The order of the levels of a sum of two powers

In the continuum in three dimensions, H = −∇² + V(r) (ħ = 1, mass ½), with V(r) = r^(3/2) + 4√r. A level's label starts with its number of radial nodes plus one. In what order do the lowest levels come, and how short a proof does each step have?

Bounds are rounded outwards (lower ones down, upper ones up), and each staircase's heights away from the curve that it bounds, sometimes with an extra margin. Gaps between levels come from the printed numbers.

At a fixed energy ε, the reduced radial function obeys w″ = Qw, with Q = ℓ(ℓ + 1)/r² + (V − ε). By Sturm's theorem its zeros count the sector's levels below ε, and raising Q can only remove zeros. So a staircase above Q can prove that one level is below ε, and a staircase below Q that the next is above. The table lists consecutive levels from a validated integration, with the running number of states, not counting spin. It then gives the uncertified kinetic energy, the gap to the next level, between the middles of their intervals and relative to the lower one's kinetic energy, a separating ε, and the fewest steps found for the two staircases, with at most 60 each and round radii.

level | E between | states | ⟨T⟩ | gap | ε | steps
1s | 6.860 and 6.861 | 1 | 1.82 | 131% | 8.1 | 5 + 2
1p | 9.240 and 9.241 | 4 | 2.59 | 65% | 10.1 | 9 + 8
2s | 10.914 and 10.915 | 5 | 3.21 | 12% | 11.1 | 41 + 20
1d | 11.295 and 11.296 | 10 | 3.30 | 46% | 12.1 | 8 + 9
2p | 12.804 and 12.805 | 13 | 3.87 | 9.5% | 13 | 48 + 22
1f | 13.170 and 13.171 | 20 | 3.97 | 29% | 13.7 | 11 + 13
3s | 14.320 and 14.321 | 21 | 4.44 | 5.8% | – | none found
2d | 14.579 and 14.580 | 26 | 4.51 | 7.6% | 14.8 | 41 + 29
1g | 14.924 and 14.925 | 35 | 4.60 | – | – | –

Three of these pairs of staircases are written out below. On a step of height ±k², let a be k times its length. Then y = w′/w becomes k(y + k tanh a)/(k + y tanh a) for +k², and k(y − k tan a)/(k + y tan a) for −k². w starts at zero, and the last step adds a zero if it's entered with y < −k. A wall is an infinitely high step, which starts w at zero or ends the count. Each row gives the radius where a step ends, its height (proved in interval arithmetic), a, the new y and the zeros so far. The proof itself uses unrounded a and y.

For 1p < 10.1, Q = 2/r² − 10.1 + 4√r + r^(3/2), and a staircase above Q must give at least one zero:
r | height | a | y | zeros
0.295 | wall | – | ∞ | 0
0.55 | 15.22 | 0.9948 | 5.137 | 0
0.8 | −0.11 | 0.08292 | 2.234 | 0
1.4 | −2.68 | 0.9822 | −0.07184 | 0
1.7 | −1.97 | 0.4211 | −0.7169 | 0
2 | −1.11 | 0.3161 | −1.365 | 0
2.45 | 0.33 | 0.2585 | −3.058 | 0
3.6 | 4.48 | 2.434 | 2.303 | 1
∞ | wall | – | – | 1

For 2s > 10.1, Q = −10.1 + 4√r + r^(3/2), and a staircase below Q must give at most one zero:
r | height | a | y | zeros
0.275 | −10.11 | 0.8744 | 2.659 | 0
0.57 | −7.86 | 0.8271 | −0.1914 | 0
1.4 | −6.65 | 2.140 | 3.437 | 1
1.8 | −3.72 | 0.7715 | 0.5712 | 1
2.1 | −2.32 | 0.4569 | −0.1500 | 1
2.45 | −1.27 | 0.3944 | −0.6554 | 1
2.95 | −0.01 | 0.05000 | −0.9826 | 1
∞ | 1.83 | – | k ≈ 1.353 | 1

For 1d < 12.1, Q = 6/r² − 12.1 + 4√r + r^(3/2), and a staircase above Q must give at least one zero:
r | height | a | y | zeros
0.57 | wall | – | ∞ | 0
0.91 | 9.82 | 1.065 | 3.978 | 0
1.2 | −0.17 | 0.1196 | 1.819 | 0
1.95 | −2.21 | 1.115 | −0.3468 | 0
2.3 | −1.41 | 0.4156 | −0.9997 | 0
2.75 | −0.11 | 0.1492 | −1.920 | 0
3.6 | 2.79 | 1.420 | 19.38 | 1
∞ | wall | – | – | 1

For 2p > 12.1, Q = 2/r² − 12.1 + 4√r + r^(3/2), and a staircase below Q must give at most one zero:
r | height | a | y | zeros
0.35 | 6.79 | 0.9120 | 3.609 | 0
0.58 | −2.67 | 0.3758 | 1.584 | 0
1.85 | −5.12 | 2.874 | 2.729 | 1
2.15 | −3.56 | 0.5660 | 0.7975 | 1
2.4 | −2.65 | 0.4070 | 0.07910 | 1
2.65 | −1.84 | 0.3391 | −0.3913 | 1
2.95 | −0.99 | 0.2985 | −0.7935 | 1
3.4 | 0.06 | 0.1102 | −1.190 | 1
∞ | 1.71 | – | k ≈ 1.308 | 1

For 1f < 13.7, Q = 12/r² − 13.7 + 4√r + r^(3/2), and a staircase above Q must give at least one zero:
r | height | a | y | zeros
0.75 | wall | – | ∞ | 0
1.1 | 11.75 | 1.200 | 4.112 | 0
1.35 | 1.57 | 0.3132 | 2.251 | 0
1.6 | −0.89 | 0.2358 | 1.287 | 0
2.25 | −1.92 | 0.9007 | −0.2127 | 0
2.5 | −1.5 | 0.3062 | −0.6348 | 0
2.8 | −0.79 | 0.2666 | −1.090 | 0
3.1 | 0.05 | 0.06708 | −1.597 | 0
3.5 | 1.32 | 0.4596 | −2.738 | 0
4.7 | 5.71 | 2.867 | 2.628 | 1
∞ | wall | – | – | 1

For 3s > 13.7, Q = −13.7 + 4√r + r^(3/2), and a staircase below Q must give at most two zeros:
r | height | a | y | zeros
0.225 | −13.8 | 0.8358 | 3.358 | 0
0.48 | −11.7 | 0.8722 | −0.3297 | 0
1.15 | −10.6 | 2.181 | 3.776 | 1
1.5 | −8.2 | 1.002 | −0.2302 | 1
2.25 | −7 | 1.984 | 4.839 | 2
2.5 | −4.4 | 0.5244 | 1.553 | 2
2.7 | −3.5 | 0.3742 | 0.6174 | 2
2.9 | −2.7 | 0.3286 | 0.05060 | 2
3.1 | −2 | 0.2828 | −0.3567 | 2
3.3 | −1.3 | 0.2280 | −0.6700 | 2
3.6 | −0.5 | 0.2121 | −1.033 | 2
4.1 | 0.7 | 0.4183 | −1.372 | 2
∞ | 2.6 | – | k ≈ 1.612 | 2